Replacing the long-range repulsion in a C₁₂H₁₀ non-Kekulé diradical with one square and one hexagon by a short-range lower bound

The molecule is C₁₂H₁₀, with the SMILES [CH2]C1=CC2=C1C([CH2])=CC(=C)C2=C. Its 12 carbons, numbered in that order, have one π orbital each, and the 13 bonds are 1–2–…–7, 8–9–10, 11–12, 2–5, 4–11, 6–8 and 9–11. The Hamiltonian is H = −t Σ hᵢⱼ + U Σ nᵢ↑nᵢ↓ + Σ Vᵢⱼ(nᵢ − 1)(nⱼ − 1), where hᵢⱼ = Σσ (c†ᵢσ cⱼσ + h.c.) hops along a bond. Here t = 2.4 eV and U = 11.13 eV. The geometry is idealized as flat, with bonds of 1.4 Å, regular rings and radial bonds from the rings. The last sum has each pair of atoms once. At r Å apart, Vᵢⱼ is the Mataga–Nishimoto form U/(1 + Ur/14.4) rounded to 0.01 eV, which at the shortest distances gives 5.35 eV at 1.40 Å, 4.40 eV at 1.98 Å and 3.87 eV at 2.425 Å.

E₀ is the lowest energy of this finite Pariser–Parr–Pople model with 12 π electrons. How much of the repulsion can a short-range model keep, while staying below it as an operator?

Bounds are rounded outwards (lower ones down, upper ones up), and the uniform repulsion W is rounded down. Errors come from the printed numbers.

Up to one-body terms the repulsion is ½Σᵢⱼ Vᵢⱼnᵢnⱼ, with Vᵢᵢ = U. Some of its rows are:
atom 1: 11.13, 5.35, 3.71, 3.08, 3.71, 2.93, 2.84, 2.32, 2.16, 1.79, 2.38, 2.04
atom 2: 5.35, 11.13, 5.35, 4.40, 5.35, 3.60, 3.10, 2.81, 2.68, 2.13, 3.10, 2.54
atom 3: 3.71, 5.35, 11.13, 5.35, 4.40, 3.10, 2.54, 2.68, 2.81, 2.26, 3.60, 3.10
atom 4: 3.08, 4.40, 5.35, 11.13, 5.35, 3.87, 2.88, 3.52, 3.87, 2.88, 5.35, 3.87
atom 5: 3.71, 5.35, 4.40, 5.35, 11.13, 5.35, 3.87, 3.87, 3.52, 2.62, 3.87, 2.88
atom 6: 2.93, 3.60, 3.10, 3.87, 5.35, 11.13, 5.35, 5.35, 3.87, 2.88, 3.52, 2.62

Put xᵢ = nᵢ − 1, so that Σxᵢ = 0; all eigenvalues below are on such neutral vectors. If V − W is positive semidefinite on them, dropping ½x·(V − W)x can only lower the energy. This is Onsager's argument, and it leaves the repulsion W and a one-body potential. The simpler model's ground state, tried in the full H, also gives an upper bound. A uniform on-site W can be as large as V's least eigenvalue, 4.412 eV, whose charge pattern is (0.08, −0.32, 0.24, −0.43, 0.44, −0.35, 0.07, 0.24, −0.31, 0.08, 0.39, −0.13). With W = 4.41 eV, the dropped term's mean in H's numerical ground state is spread over V's eigenvectors as follows.

eigenvalue v | ⟨x²⟩ along it | ½(v − 4.41)⟨x²⟩
4.412 | 0.5225 | 0.001
4.760 | 0.4744 | 0.083
4.945 | 0.4648 | 0.124
5.396 | 0.4295 | 0.212
6.076 | 0.3679 | 0.306
6.389 | 0.2793 | 0.276
6.863 | 0.2407 | 0.295
8.022 | 0.1730 | 0.312
9.113 | 0.1494 | 0.351
12.286 | 0.0844 | 0.332
14.926 | 0.0587 | 0.309

A small semidefinite program then chooses, for each of three ranges, a W that is positive semidefinite on neutral vectors and makes that mean nearly least, and V − W ⪰ 0 is checked exactly after rounding. The longest-ranged W is not shown. The table has each entry where some W isn't 0.

atom or pair | V | W on-site | W up to one bond
1 | 11.13 | 7.06 | 7.34
2 | 11.13 | 3.61 | 5.40
3 | 11.13 | 5.62 | 6.41
4 | 11.13 | 3.86 | 5.85
5 | 11.13 | 4.74 | 5.99
6 | 11.13 | 3.91 | 6.45
7 | 11.13 | 6.47 | 6.34
8 | 11.13 | 5.70 | 6.17
9 | 11.13 | 3.49 | 5.92
10 | 11.13 | 6.97 | 6.95
11 | 11.13 | 4.27 | 6.01
12 | 11.13 | 5.48 | 6.41
1–2 | 5.35 | 0 | 0.90
2–3 | 5.35 | 0 | 0.44
2–5 | 5.35 | 0 | 0.54
3–4 | 5.35 | 0 | 0.85
4–5 | 5.35 | 0 | 0.60
4–11 | 5.35 | 0 | 0.72
5–6 | 5.35 | 0 | 0.96
6–7 | 5.35 | 0 | 1.06
6–8 | 5.35 | 0 | 1.01
8–9 | 5.35 | 0 | 0.72
9–10 | 5.35 | 0 | 0.95
9–11 | 5.35 | 0 | 0.71
11–12 | 5.35 | 0 | 0.79

Each interacting model's energy is certified by Barta's inequality in Lieb's cone of spin-reflection-positive states, in about 7.9 s. The best determinant found, with Sᶻ = 1, gives −19.451 eV, which is 1.797 eV above the last row's upper bound. Errors are measured from that bound, as shares of this correlation energy.

W | largest eigenvalue of V − W | dropped term's mean in H's state | Σ⟨nᵢ↑nᵢ↓⟩ in the simpler model | E₀ ≥ | E₀ ≤ | lower bound's error
none (Hartree) | 14.93 | 9.757 | degenerate | −34.662 | – | 746%
uniform on-site | 10.52 | 2.601 | 1.94 | −24.228 | −20.792 | 166%
on-site | 9.93 | 1.881 | 1.82 | −23.364 | −20.971 | 118%
up to one bond | 7.39 | 0.862 | 1.72 | −22.172 | −21.178 | 51%
up to two bonds | 5.10 | 0.446 | 1.67 | −21.716 | −21.225 | 26%
all of V | 0.00 | 0.000 | 1.62 | −21.249 | −21.248 | –

Cutting V off in the fluctuations x, while keeping the one-body potential, isn't safe. Taking U alone or U and the bonds' Vᵢⱼ as W leaves least eigenvalues of −6.72 and −8.03 eV in V − W, and gives energies of about −14.790 and −21.327 eV, the first of which is above E₀.